Ground state of a quantum graph with one independent loop and six Dirichlet ends

The wires are AB, AC, AD, BE, CF, DG, FH, FI, HJ, IJ, BO, CO, DO, HO, IO, JO of length 1. On each, the Hamiltonian is −d²/dx². At an end marked O, ψ = 0. At the vertices A to J, ψ is continuous and its outgoing slopes add up to zero. Bound the lowest level λ₁.

Bounds are rounded outwards (lower ones down, upper ones up), and the tabulated energies are rounded up. Gaps come from the printed bounds.

The total length is 16, and cutting BE or DG would isolate a part from O, so rearrangement onto an interval with one free end gives λ₁ ≥ π²/1024 ≥ 0.00963.

The torsion function w solves −w″ = 1. Its vertex values, named after the vertices, obey Σ(own − neighbour's)/ℓ = Σℓ/2, summed over a vertex's wires, of lengths ℓ:

6A − 2B − 2C − 2D = 3
−2A + 6B − 2E = 3
−2A + 6C − 2F = 3
−2A + 6D − 2G = 3
−2B + 2E = 1
−2C + 6F − 2H − 2I = 3
−2D + 2G = 1
−2F + 6H − 2J = 3
−2F + 6I − 2J = 3
−2H − 2I + 6J = 3

So (A, B, C, D, E, F, G, H, I, J) = (356, 300, 285, 300, 361, 316, 361, 240, 240, 221)/122.

wire | ℓ | w, with x from the first end | maximum | ∫w | ∫w²
AB | 1 | 178/61 + 5x/122 − x²/2 | 2.919 at x = 5/122 | 2.772 | 7.702
AC | 1 | 178/61 − 5x/61 − x²/2 | 2.918 at A | 2.710 | 7.376
AD | 1 | 178/61 + 5x/122 − x²/2 | 2.919 at x = 5/122 | 2.772 | 7.702
BE | 1 | 150/61 + x − x²/2 | 2.959 at E | 2.792 | 7.819
CF | 1 | 285/122 + 46x/61 − x²/2 | 2.620 at x = 46/61 | 2.546 | 6.491
DG | 1 | 150/61 + x − x²/2 | 2.959 at G | 2.792 | 7.819
FH | 1 | 158/61 − 15x/122 − x²/2 | 2.590 at F | 2.362 | 5.613
FI | 1 | 158/61 − 15x/122 − x²/2 | 2.590 at F | 2.362 | 5.613
HJ | 1 | 120/61 + 21x/61 − x²/2 | 2.026 at x = 21/61 | 1.973 | 3.895
IJ | 1 | 120/61 + 21x/61 − x²/2 | 2.026 at x = 21/61 | 1.973 | 3.895
BO | 1 | 150/61 − 239x/122 − x²/2 | 2.459 at B | 1.313 | 2.229
CO | 1 | 285/122 − 112x/61 − x²/2 | 2.336 at C | 1.251 | 2.022
DO | 1 | 150/61 − 239x/122 − x²/2 | 2.459 at D | 1.313 | 2.229
HO | 1 | 120/61 − 179x/122 − x²/2 | 1.967 at H | 1.067 | 1.462
IO | 1 | 120/61 − 179x/122 − x²/2 | 1.967 at I | 1.067 | 1.462
JO | 1 | 221/122 − 80x/61 − x²/2 | 1.811 at J | 0.989 | 1.253

For a positive function, the least value of −w″/w is a lower bound (Barta), so λ₁ ≥ 1/max w ≥ 0.3379. As a trial state, w gives λ₁ ≤ ∫w/∫w² ≈ 32.05/74.58, at most 0.4298.

A bound on λ₂ comes from the trace of the Green function. Between vertices it is the inverse R of the conductance matrix, and 366R has the lower triangle

A: 228
B: 114 240
C: 90 45 180
D: 114 57 45 240
E: 114 240 45 57 606
F: 42 21 84 21 21 210
G: 114 57 45 240 57 21 606
H: 18 9 36 9 9 90 9 178
I: 18 9 36 9 9 90 9 56 178
J: 12 6 24 6 6 60 6 78 78 174

Setting ψ = 0 at all vertices lowers no level, and reduces Σ1/λₙ by T = Σℓ(Rᵤᵤ + Rᵤᵥ + Rᵥᵥ)/3 = (582 + 498 + 582 + 1086 + 474 + 1086 + 478 + 478 + 430 + 430 + 240 + 180 + 240 + 178 + 178 + 174)/1098 = 1219/183. It leaves the lowest levels π² and π². So 1/λ₁ ≤ T + 1/π², or λ₁ ≥ 0.1478, and 1/λ₂ ≤ T + 2/π² − 1/0.4298, or λ₂ ≥ 0.22. That fails to clear 0.4298.

Grounding one more vertex (ψ = 0 there) gives a lowest level of at most λ₂. The new torsion function peaks at 2.070 for A, 19/8 for B, 19/8 for C, 19/8 for D, 2.681 for E, 27/10 for F, 2.681 for G, 2.860 for H, 2.860 for I and 84/29 for J. With A grounded it has B = 1, C = 45/38, D = 1, E = 3/2, F = 39/19, G = 3/2, H = 33/19, I = 33/19, J = 63/38 and peaks on FH and on FI, so Barta gives λ₂ ≥ 0.483.

With more digits, the energy of w is 32.055/74.583 ≈ 0.42979, and its variance is 16/74.583 − 0.42979² ≈ 0.02981. Temple's bound is 0.42979 − 0.02981/(0.483 − 0.42979), which leaves nothing. Each further step solves −v″ = w and replaces w by v. The table gives its energy and variance, and Temple's bound both with λ₂ ≥ 0.483 and with λ₂ ≥ 0.64, which an exact count of levels proves.

step | upper | variance | lower, with 0.483 | with 0.64 | smaller gap/upper | time so far
1 | 0.4298 | 0.02981 | no bound | 0.2879 | 33% | <1 ms
2 | 0.4195 | 0.00135 | 0.3982 | 0.4133 | 1.5% | 2 ms
3 | 0.4162 | 0.00053 | 0.4082 | 0.4138 | 0.58% | 4 ms
4 | 0.41484 | 0.000221 | 0.41159 | 0.41385 | 0.24% | 6 ms

With the bound on λ₂ at 1.54 times the last energy, this converges slowly. On a wire of length ℓ, a solution of energy k² is fixed by its end values, which allows an exact count. The number of levels below k² is Σ⌊kℓ/π⌋ plus the number of negative Gaussian pivots of the vertex matrix with diagonal Σ cot kℓ and off-diagonals −1/sin kℓ.

Here every kℓ is below π, so only the pivots count.

k | pivots, A to J | count
0.6433 | 4.00, 3.31, 3.16, 2.94, 0.388, 2.89, 0.165, 2.70, 2.06, 0.0028 | 0
0.6434 | 4.00, 3.31, 3.16, 2.94, 0.388, 2.89, 0.165, 2.69, 2.06, −0.011 | 1

The count alone gives 0.41383 ≤ λ₁ ≤ 0.41397. The iteration's best lower bound is sharper, so in all 0.41385 ≤ λ₁ ≤ 0.41397.